Free energy of the spin-½ transverse-field Ising ferromagnet on the kagome lattice at T = 3

The infinite kagome lattice has sites A, B and C in each cell (x,y). The bonds are A–B, A–B(−1,0), A–C, A–C(0,−1), B–C, B–C(1,−1) and their translates, where a bare letter means cell 0. Each site has Pauli matrices X, Y, Z, and H is the sum of −XᵢXⱼ over bonds and −3 Zᵢ over sites. Bound f = −T ln tr e^(−H/T) per site.

Bounds are rounded outwards (lower ones down, upper ones up). Gaps and their scale Δ come from the printed numbers, and Δ is rounded up.

Cover the lattice with copies of a tile of N sites. The product of their Gibbs states gives Nf ≤ −T ln tr e^(−H_tile/T) + ⟨cut bonds⟩ (Gibbs–Bogoliubov). For a lower bound, put bonds related by H's symmetries in one class, and divide each coupling in the tile by the share of its class that the tiles keep. H is then the mean of that tiling's symmetric images, and as f is concave in H, Nf is at least the scaled tile's free energy.

The tile 1 = A, 2 = B, 3 = C has these levels.
even number of ↓: on ↑↑↑, ↑↓↓, ↓↑↓, ↓↓↑, [−9, −1, −1, −1; −1, 3, −1, −1; −1, −1, 3, −1; −1, −1, −1, 3] gives −4 − 2√7, −4 + 2√7, 4 (×2)
odd number of ↓: on ↑↑↓, ↑↓↑, ↓↑↑, ↓↓↓, [−3, −1, −1, −1; −1, −3, −1, −1; −1, −1, −3, −1; −1, −1, −1, 9] gives 2 − 2√13, −2 (×2), 2 + 2√13
The trace is e^(3.097168) + e^(1.73703) + 2e^(2/3) + e^(−0.4305) + 2e^(−4/3) + e^(−3.070) ≈ 32.935, and the cut bonds average zero, so f ≤ −3.4945. Scaling 1–2, 1–3, 2–3 by 2 makes the trace e^(3.4305) + e^(2.573) + 2e^(1/3) + e^(−0.10) + 2e^(−5/3) + e^(−3.24) ≈ 48.11, so f ≥ −3.8735.

These are the bounds from the most compact tiles found, with times that leave out that search.
N | bonds kept | f ≥ | f ≤ | time
3 | 3 of 6 | −3.8735 | −3.4945 | <0.01 s
6 | 7 of 12 | −3.7889 | −3.5113 | 0.01 s
9 | 12 of 18 | −3.7462 | −3.5337 | 0.09 s

Now order the sites by y, then x, then letter. Give each a shield, a few earlier sites, and let h be its bonds to earlier sites plus its field. By strong subadditivity, f is at least the mean over sites of ⟨h⟩ − T[S(site and shield) − S(shield)]. Each term alone is at least −T ln λmax(R), where R is e^(−h/T) traced over the site.
A has the earlier neighbours B(−1,0), C(0,−1), and R has eigenvalues 3.086 (×2), 3.627 (×2). Its shield then grows by C(1,−1), C(−1,0).
B has the earlier neighbours A, C(1,−1), and R has eigenvalues 3.086 (×2), 3.627 (×2). Its shield then grows by C(2,−1), C(−1,0).
C has the earlier neighbours B, A, and R has eigenvalues 3.086 (×2), 3.627 (×2). Its shield then grows by C(−1,0), C(2,−1).
So −ln(3.627 × 3.627 × 3.627) gives f ≥ −3.87. The Markov entropy decomposition instead minimizes that mean over density matrices that agree wherever their images under H's symmetries overlap, with shields grown to k sites. Its gap to the best tiling's f ≤ −3.5337 is given relative to Δ = 1.54, the most that the best lower bound lets f lie below −T ln 2.
k | unknown averages | f ≥ | gap/Δ | time
2 | 15 | −3.6646 | 8.5% | 0.1 s
3 | 101 | −3.6202 | 5.6% | 0.2 s
4 | 539 | −3.6170 | 5.4% | 1 s

These are some uncertified averages in the density matrices that attain those bounds, with a dash where none of them holds the sites.
average | k = 2 | k = 3 | k = 4
⟨XX⟩ on A, B | 0.318 | 0.270 | 0.262
⟨Z⟩ on A | 0.672 | 0.690 | 0.693
⟨XX⟩ on A, C(1,−1) | 0.606 | 0.139 | 0.107
⟨XX⟩ on B(−1,0), C(1,−1) | – | 0.183 | 0.073
⟨XX⟩ on C(0,−1), C(1,−1) | – | 0.103 | 0.065
⟨XX⟩ on A, C(2,−1) | – | 0.479 | 0.141

For comparison, the high-temperature series −T ln 2 − (11/2)T⁻¹ − (2/3)T⁻² + (155/12)T⁻³ is no bound. It is set beside the bounds on f here.
T | k = 3 ≥ | tiles ≤ | series
12 | −8.774 | −8.745 | −8.773
6 | −5.038 | −4.983 | −5.034
3 | −3.621 | −3.533 | −3.508
3/2 | −3.293 | −3.177 | −1.176
3/4 | −3.274 | −3.134 | 21.579